Three-photon Rabi model: can a converged truncation be trusted?

A doublet (σz = ±1, σ₊ = σ₋† = |↑⟩⟨↓|) couples to an untruncated oscillator a. In units of a's quantum,
H = a†a + σz + 0.05(a³ + a†³)(σ₊ + σ₋).
Among the states that H connects to |2,↓⟩ (two quanta), the lowest level seems to settle when a few are kept. Is that plateau the sector's ground energy?

Bounds are rounded outwards (lower ones down, upper ones up).

a³σ₊ annihilates |2,↓⟩, and a†³σ₊ and a†³σ₋ alternately generate |2,↓⟩, |5,↑⟩, |8,↓⟩, |11,↑⟩, |14,↓⟩, …. In this chain d(n) = ⟨n|H|n⟩ and β(n) = ⟨n−1|H|n⟩², counting sites from 0.
|6j+2,↓⟩: d(2j) = (6j+2) − 1 = 6j + 1, β(2j) = 0.0025(6j+2)(6j+1)(6j).
|6j+5,↑⟩: d(2j+1) = (6j+5) + 1 = 6j + 6, β(2j+1) = 0.0025(6j+5)(6j+4)(6j+3).
Thus d = 1, 6, 7, 12, 13, 18, 19, 24, … and β = 0, 0.15, 0.84, 2.475, 5.46, 10.2, 17.1, 26.565, ….

Cut after sites 1, 2, 3, 4, 6 and 8, the chain gives the upper bounds 0.97017788, 0.96933380, 0.96930023, 0.96929873, 0.96929865 and 0.96929865.

Further along, a flat wave of alternating sign has about this energy:
n | (d(n) + d(n+1))/2 | β(n+1) | β(n+2) | mean d minus both √β
2 | 9.5 | 2.475 | 5.46 | 5.59
4 | 15.5 | 10.2 | 17.1 | 8.17
10 | 33.5 | 98.175 | 126.54 | 12.3
20 | 63.5 | 655.2 | 751.74 | 10.5
40 | 123.5 | 4766.25 | 5120.64 | −17.1
100 | 303.5 | 70235.4 | 72335.34 | −230
200 | 603.5 | 550870.65 | 559119.84 | −886
400 | 1203.5 | 4363341.15 | 4396038.84 | −2982

Far out, d grows as 6j and √β as √0.54·j^(3/2). Put the amplitudes 1, −1, … on the 2 sites from n = 2j, which have one link between them. The energy is (Σd − 2Σ√β)/2:
j | Σd | Σ√β ≥ | energy ≤
10 | 127 | 25.59 | 38.0
50 | 607 | 265.01 | 38.5
100 | 1207 | 742.2 | −138.7
200 | 2407 | 2088.86 | −885.3
1000 | 12007 | 23261.14 | −17257.6
Its leading term is (0 − 2·√0.54/2)j^(3/2) ≈ −0.735j^(3/2), which tends to −∞. So H has no lower bound in this sector, and 0.96929865 is not a ground-state energy.

Longer cuts give 0.96929865 after site 30, −20.12 after site 50 and −187 after site 100.